A particle in a polyiamond of 43 triangles

·· ·· ▲A ▼B ▲C ·· ·· ·· ·· ·· ·· ··
·· ▲D ▼E ▲F ▼G ▲H ▼I ▲J ▼K ▲L ▼M ··
▲N ▼O ▲P ▼Q ▲R ▼S ▲T ▼U ▲V ▼W ▲X ▼Y
▼Z ▲a ▼b ▲c ▼d ▲e ▼f ▲g ▼h ▲i ▼j ··
·· ·· ·· ▼k ▲l ▼m ▲n ▼o ▲p ▼q ·· ··

These equilateral triangles of side 1 are joined along their common edges. Bound the lowest eigenvalue λ₁ of the continuum −∇² with hard walls. How fast do the bounds converge?

Bounds are rounded outwards (lower ones down, upper ones up), and the tabulated levels μ are rounded down. Gaps and errors come from the printed numbers.

The area is 43√3/4, so Faber–Krahn gives λ₁ ≥ 0.9757. Along the three lattice directions, chord lengths ℓ are at most (6, 5, 4) in Q, R, S, T, d, e, f and g; (5, 5, 4) in E, F, G and H; (6, 4, 4) in O, P, U, V, b, c and h. Each chord costs at least π²/ℓ², |∇ψ|² is 2/3 of the three squared derivatives' sum, and no triangle, listed or not, has a smaller Σ1/ℓ² than the first, so λ₁ ≥ (2π²/3)(1/36 + 1/25 + 1/16) ≥ 0.8571.

Crouzeix–Raviart functions are linear on each triangle and match only at edge midpoints. Their lowest level μ obeys μu = 16u − 4s, where s sums u over the other edges of an edge's two triangles. By Collatz–Wielandt, the largest s/u for any positive u on the 55 inner edges bounds μ from below:

edge | u | s | s/u ≤
AB | 10 | 23 + 12 = 35 | 3.500
AE | 23 | 10 + 26 + 47 = 83 | 3.609
BC | 12 | 10 + 34 = 44 | 3.667
CG | 34 | 12 + 56 + 58 = 126 | 3.706
DE | 26 | 23 + 25 + 47 = 95 | 3.654
DO | 25 | 26 + 22 + 45 = 93 | 3.720
EF | 47 | 23 + 26 + 56 + 69 = 174 | 3.703
FG | 56 | 34 + 47 + 69 + 58 = 208 | 3.715
FQ | 69 | 47 + 56 + 68 + 86 = 257 | 3.725
GH | 58 | 34 + 56 + 47 + 79 = 216 | 3.725
HI | 47 | 58 + 79 + 38 = 175 | 3.724
HS | 79 | 58 + 47 + 94 + 95 = 294 | 3.722
IJ | 38 | 47 + 33 + 62 = 142 | 3.737
JK | 33 | 38 + 62 + 22 = 122 | 3.697
JU | 62 | 38 + 33 + 87 + 73 = 231 | 3.726
KL | 22 | 33 + 15 + 34 = 82 | 3.728
LM | 15 | 22 + 34 = 56 | 3.734
LW | 34 | 22 + 15 + 56 + 34 = 127 | 3.736
NO | 22 | 25 + 9 + 45 = 79 | 3.591
NZ | 9 | 22 + 11 = 33 | 3.667
OP | 45 | 25 + 22 + 68 + 53 = 168 | 3.734
PQ | 68 | 69 + 45 + 53 + 86 = 253 | 3.721
Pb | 53 | 45 + 68 + 32 + 52 = 197 | 3.717
QR | 86 | 69 + 68 + 94 + 90 = 321 | 3.733
RS | 94 | 79 + 86 + 90 + 95 = 350 | 3.724
Rd | 90 | 86 + 94 + 71 + 84 = 335 | 3.723
ST | 95 | 79 + 94 + 87 + 94 = 354 | 3.727
TU | 87 | 62 + 95 + 94 + 73 = 324 | 3.725
Tf | 94 | 95 + 87 + 87 + 82 = 351 | 3.735
UV | 73 | 62 + 87 + 56 + 66 = 271 | 3.713
VW | 56 | 34 + 73 + 66 + 34 = 207 | 3.697
Vh | 66 | 73 + 56 + 68 + 49 = 246 | 3.728
WX | 34 | 34 + 56 + 15 + 20 = 125 | 3.677
XY | 15 | 34 + 20 = 54 | 3.600
Xj | 20 | 34 + 15 + 25 = 74 | 3.700
Za | 11 | 9 + 32 = 41 | 3.728
ab | 32 | 53 + 11 + 52 = 116 | 3.625
bc | 52 | 53 + 32 + 71 + 38 = 194 | 3.731
cd | 71 | 90 + 52 + 38 + 84 = 264 | 3.719
ck | 38 | 52 + 71 + 19 = 142 | 3.737
de | 84 | 90 + 71 + 87 + 64 = 312 | 3.715
ef | 87 | 94 + 84 + 64 + 82 = 324 | 3.725
em | 64 | 84 + 87 + 32 + 35 = 238 | 3.719
fg | 82 | 94 + 87 + 68 + 57 = 306 | 3.732
gh | 68 | 66 + 82 + 57 + 49 = 254 | 3.736
go | 57 | 82 + 68 + 33 + 28 = 211 | 3.702
hi | 49 | 66 + 68 + 25 + 24 = 183 | 3.735
ij | 25 | 20 + 49 + 24 = 93 | 3.720
iq | 24 | 49 + 25 + 14 = 88 | 3.667
kl | 19 | 38 + 32 = 70 | 3.685
lm | 32 | 64 + 19 + 35 = 118 | 3.688
mn | 35 | 64 + 32 + 33 = 129 | 3.686
no | 33 | 57 + 35 + 28 = 120 | 3.637
op | 28 | 57 + 33 + 14 = 104 | 3.715
pq | 14 | 24 + 28 = 52 | 3.715

So μ ≥ 16 − 4×71/19 = 20/19, from IJ and ck. Liu's bound 1/λ₁ ≤ 1/μ + (0.1893h)² allows for what such functions miss on triangles of side h. With h = 1 it gives λ₁ ≥ 1.014. From above, take a continuous piecewise linear ψ with these values on the lattice with h = 1/2, where dots lie on the wall:

             ·   ·   ·
           ·   2   2   ·
         ·   4   6   5   ·   ·   ·   ·   ·   ·   ·
       ·   5   9  11  10   9   8   6   4   2   ·
     ·   5  10  13  15  16  15  13  10   6   ·   ·   ·
   ·   4   8  13  17  19  19  18  15  10   5   2   ·
 ·   2   6  10  15  18  20  20  17  14   9   4   ·
   ·   2   5   9  14  17  18  17  14  10   5   ·
     ·   ·   ·   7  11  13  13  12   9   5   ·
               ·   4   6   7   7   6   4   ·
                 ·   ·   ·   ·   ·   ·   ·

With Σψ² = 8416 and Σψψ′ = 23358 over neighbouring pairs, λ₁ ≤ 32(25248 − 23358)/(25248 + 23358) ≤ 1.245. On finer meshes, the same two methods give:

h | edges | μ | lower | upper | gap/upper | time
1/2 | 239 | 1.16837 | 1.15626 | 1.23451 | 6.3% | 10 ms
1/4 | 994 | 1.1847059 | 1.18157 | 1.20607 | 2.0% | 20 ms
1/8 | 4052 | 1.190360 | 1.189567 | 1.197540 | 0.67% | 60 ms
1/16 | 16360 | 1.192343 | 1.192144 | 1.194852 | 0.23% | 0.8 s (also bounding λ₂ to λ₅)

Given λ₂ ≥ 2.28 from the last mesh, Lehmann–Goerisch with 2421 quartic functions narrows this to 1.1934761 ≤ λ₁ ≤ 1.1934857.

Against λ₁ ≈ 1.193481, halving h divides the lower bound's error by 3.12, 3.04 and 2.93 in turn, and the upper bound's by 3.26, 3.10 and 2.96. The widest corner is 300°, where ψ grows as r^(3/5), so the factor should tend to 2^(6/5) = 2.30 rather than 4.